Exactly solvable pieces for the mixed-spin (2, 1) Heisenberg model on the line graph of the CdSO₄ net, J = (−1, 1/2, 1)

Spins 2 (A sites) and 1 (B sites) sit on the infinite line graph of the CdSO₄ net (a site on each of its bonds, with two sites joined if those bonds meet). Its 3D cell has four sites (A1, A2, B1, B2), and B1(−1,0,0) is B1 shifted by (−1,0,0) cells. Each cell's twelve bonds form three symmetry classes:
class 1, J₁ = −1: A1–B1, A1–B1(−1,0,0), A1–B2(0,0,−1), A1–B2(−1,0,−1), A2–B1, A2–B1(0,1,0), A2–B2, A2–B2(0,1,0) (making a connected net)
class 2, J₂ = 1/2: A1–A1(1,0,0), A2–A2(0,1,0) (making chains)
class 3, J₃ = 1: B1–B2, B1–B2(0,0,−1) (making chains)
H = Σ J Sᵢ·Sⱼ counts each bond once, with ħ = 1. Bound the ground-state energy per site, e.

Let cₖ be the mean of ⟨S·S⟩ over class k. The classes have 2, 1/2 and 1/2 bonds per site, so e = −2c₁ + (1/4)c₂ + (1/2)c₃. An operator inequality on a small piece, averaged over its symmetry copies, constrains c₁, c₂ and c₃ in any state. Minimizing e under such constraints gives a lower bound. A piece's sites are numbered as listed, and a sum of spins shares its letter with its quantum number.

Single bonds allow −3 ≤ c₁ ≤ 2 for spins 1 and 2, −6 ≤ c₂ ≤ 4 for spins 2 and 2 and −2 ≤ c₃ ≤ 1 for spins 1 and 1, so e ≥ −13/2, with the optimum c = (2, −6, −2).

Stars.
(a) On the two-arm star {A1, A1(1,0,0), A1(−1,0,0)}, K = S₂+S₃ and T = S₁+K give S₁·K = (1/2)T(T+1) − (1/2)K(K+1) − 3, with minimum −10 at (K, T) = (4, 2) (next −8 at (3, 1), then −7 at (4, 3)). Its two bonds of class 2 give 2c₂ ≥ −10, which the last optimum's −12 violates.
(b) On the two-arm star {B1, B2, B2(0,0,−1)}, K = S₂+S₃ and T = S₁+K give S₁·K = (1/2)T(T+1) − (1/2)K(K+1) − 1, with minimum −3 at (K, T) = (2, 1) (next −2 at (1, 0), then −1 at (1, 1) and (2, 2)). Its two bonds of class 3 give 2c₃ ≥ −3, which the last optimum's −4 violates.
By c₁ ≤ 2, (a) and (b), e = 2(−c₁) + (1/8)(2c₂) + (1/4)(2c₃) ≥ −4 − 5/4 − 3/4 = −6, now at c = (2, −5, −3/2).

Simplices gain nothing, as c = (2, −5, −3/2) still satisfies all 3 inequalities kept for these pieces, which aren't listed here.

Complete multipartite pieces gain nothing, as c = (2, −5, −3/2) still satisfies both inequalities kept for these pieces: 2c₁ + c₂ + c₃ ≥ −12, from equal weights on the square {B1, A1, B2(0,0,−1), A1(1,0,0)} (opposite corners first); and 4c₁ ≥ −10, from equal weights on the square {B1, B2(0,0,−1), A1, A1(1,0,0)} (opposite corners first).

Pieces with weighted inner bonds.
(c) On the tetrahedron {A1, A1(1,0,0), B1, B2(0,0,−1)}, K = S₁+S₂, L = S₃+S₄ and T = K+L give −2K·L + 2S₃·S₄ + S₁·S₂ = −T(T+1) + 2L(L+1) + (3/2)K(K+1) − 10, with minimum −10 at (K, L, T) = (0, 0, 0), (3, 2, 5) and (4, 2, 6) (next −9). Its bonds 1–3, 1–4, 2–3, 2–4 (class 1), 1–2 (class 2) and 3–4 (class 3), counted with their weights, give −8c₁ + c₂ + 2c₃ ≥ −10, which the last optimum's −24 violates.
By (c), e = (1/4)(−8c₁ + c₂ + 2c₃) ≥ −5/2, now at c = (1/4, −5, −3/2).

Trial states give upper bounds.
Put all spins up. Then 0 of 8, 0 of 2 and 0 of 2 bonds are antiparallel, so c = (2, 4, 1) and e ≤ −5/2 = −2.5.

Each row keeps the pieces above it, except in the last column. Gaps run from the exact fractions above to the −5/2 of the collinear state, relative to its magnitude.
pieces added | inequalities kept for these pieces (the strongest for each left side) | e ≥ | gap | e ≥ from these and single bonds
single bonds | 6 | −6.5000 | 160% | −6.5000
stars | 11 | −6.0000 | 140% | −6.0000
simplices | 3 | −6.0000 | 140% | −6.5000
complete multipartite pieces | 2 | −6.0000 | 140% | −6.5000
pieces with weighted inner bonds | 178 | −2.5000 | 0% | −2.5000
Of the inequalities kept in all rows together, 189 aren't printed above, as no bound in the table needs them.

The bounds meet, so e = −5/2 and the collinear state is an exact ground state. With e ≤ −5/2, single bonds and the lettered inequalities force c₁ ≥ 0.250; c₂ ≥ −5.000; c₃ ≥ −1.500.

Varying J₃ alone needs no new inequality. The bound is then a broken line:
J₃ | optimal c | e ≥
0 to 1 | (3/2, 0, 1) | −3 + (1/2)J₃
1 to 2 | (1/4, −5, −3/2) | −7/4 − (3/4)J₃
From J₃ = 0 to 1 the bound equals the energy of the collinear state, which is therefore a ground state there.